The lowest band of a two-dimensional electron in a stepped magnetic field

H = −∂²/∂x² + (−i∂/∂y − A(x))² acts in the continuum plane. The field B = A′ is 1 for x < 0, 0.5 for 0 < x < 1, 0 for 1 < x < 2.5 and 1 for x > 2.5, and A(0) = 0. Enclose E, the bottom of the spectrum.

Bounds are rounded outwards (lower ones down, upper ones up), and the least values of G and the parabolas' minima are rounded down. Gaps come from the printed numbers.

Here A = x, ½x, 0.5 and x − 2 in turn. For ψ = e^(iky)f(x), the potential for f is (A − k)², with lowest level E(k). The commutator of the two velocities gives H ≥ B ≥ 0. Keeping some kinetic energy, H ≥ −0.5775∂²/∂x² + 0.65B, a potential with steps 0.65, 0.325, 0 and 0.65 whose spectrum starts above 0.358.

From above, take f = 27 + 12x − 4x² on −1.5 < x < 4.5, and 0 elsewhere.
x | ∫f² | ∫f′² | ∫Af² | ∫A²f²
−1.5 to 0 | 4293/10 | 504 | −7047/40 | 31347/280
0 to 1 | 5041/5 | 208/3 | 16379/60 | 13191/140
1 to 2.5 | 18393/10 | 24 | 18393/20 | 18393/40
2.5 to 4.5 | 4352/5 | 1664/3 | 13952/15 | 119872/105
The best k is ⟨A⟩ ≈ 0.4694, with energy 0.2778 + 0.4359 − 0.2203, so E ≤ 0.494.

At k = 0.5, for any continuous F, expanding ∫(f′ + Ff)² ≥ 0 bounds E(k) by the least of G = F′ − F² + (A − 0.5)².
x | F | G | least
below −0.5 | −0.77 + 0.9x | 0.5571 + 0.386x + 0.19x² | 0.361
−0.5 to −0.25 | −0.8 + 0.84x | 0.45 + 0.344x + 0.2944x² | 0.351
−0.25 to 0 | −0.8 + 0.84x | 0.45 + 0.344x + 0.2944x² | 0.382
0 to 0.25 | −0.8 + 0.76x | 0.37 + 0.716x − 0.3276x² | 0.370
0.25 to 0.5 | −0.76 + 0.6x | 0.2724 + 0.412x − 0.11x² | 0.368
0.5 to 0.75 | −0.72 + 0.52x | 0.2516 + 0.2488x − 0.0204x² | 0.370
0.75 to 1 | −0.69 + 0.48x | 0.2539 + 0.1624x + 0.0196x² | 0.386
1 to 1.25 | −0.61 + 0.4x | 0.0279 + 0.488x − 0.16x² | 0.355
1.25 to 1.5 | −0.61 + 0.4x | 0.0279 + 0.488x − 0.16x² | 0.387
1.5 to 1.75 | −0.55 + 0.36x | 0.0575 + 0.396x − 0.1296x² | 0.353
1.75 to 2 | −0.62 + 0.4x | 0.0156 + 0.496x − 0.16x² | 0.367
2 to 2.25 | −0.7 + 0.44x | −0.05 + 0.616x − 0.1936x² | 0.355
2.25 to 2.5 | −0.97 + 0.56x | −0.3809 + 1.0864x − 0.3136x² | 0.375
2.5 to 2.75 | −1.17 + 0.64x | 5.5211 − 3.5024x + 0.5904x² | 0.354
2.75 to 3 | −1.28 + 0.68x | 5.2916 − 3.2592x + 0.5376x² | 0.352
above 3 | −1.64 + 0.8x | 4.3604 − 2.376x + 0.36x² | 0.440
So E(0.5) ≥ 0.351, against an uncertified estimate of 0.400. That is weaker than the commutator bound.

Outside −2.5 ≤ k ≤ 3, |A − k| ≥ 2.5 for 0 ≤ x ≤ 2.5. Any zero of A − k then has 2.5 magnetic lengths of uniform field on each side. Cut out with Neumann ends, that oscillator starts above 0.98|B|, and the potential is higher everywhere else, so E(k) ≥ 0.98. In between, E(k) − k² is a minimum of functions linear in k, so it's concave and lies above its chords. Fine step potentials bound E(k) at each node:
k | E(k) ≥ | parabola below E back to the last node (rounded) | its minimum
−2.5 | 0.999 | – | –
−1.2 | 0.970 | k² + 3.6777k + 3.9432 | 0.561 at −1.84
−0.4 | 0.736 | k² + 1.3075k + 1.0990 | 0.671 at −0.65
0 | 0.518 | k² − 0.1450k + 0.5180 | 0.518 at 0
0.4 | 0.400 | k² − 0.6950k + 0.5180 | 0.397 at 0.35
0.47 | 0.398 | k² − 0.8986k + 0.5994 | 0.397 at 0.449
0.6 | 0.411 | k² − 0.9700k + 0.6330 | 0.397 at 0.49
0.8 | 0.469 | k² − 1.1100k + 0.7170 | 0.411 at 0.6
1.4 | 0.804 | k² − 1.6417k + 1.1423 | 0.468 at 0.82
2.1 | 0.982 | k² − 3.2457k + 3.3880 | 0.754 at 1.62
3 | 0.999 | k² − 5.0811k + 7.2423 | 0.787 at 2.54
The weakest stretch, 0 to 0.4, gives E ≥ 0.397.

Finite elements at k = 0.458 give E ≤ 0.398861. Adding nodes where the bound is weakest, with each E(k) bounded to five places:
nodes | weakest k | lower | gap/max abs(B) | seconds
2 | 0.25 | −6.6 | 7.0 | 0.9
4 | −1.15 | −0.9 | 1.3 | 2
7 | −0.41 | 0.349 | 0.050 | 2
11 | 0.35 | 0.39813 | 7.3e-4 | 4
14 | 0.46 | 0.398799 | 6.2e-5 | 5
With 14 nodes, the parabolas stay above the unrounded upper bound outside [0.4, 0.47], so any minimizing k lies there.

At k = 0.458, ⟨x⟩ ≈ 1.47, ⟨(A − k)²⟩ ≈ 0.128 and E″ ≈ 1.2, and the regions hold 0.0660, 0.2550, 0.5270 and 0.1520 of the state (uncertified). The band dips at least 0.601 below the bulk Landau level 1.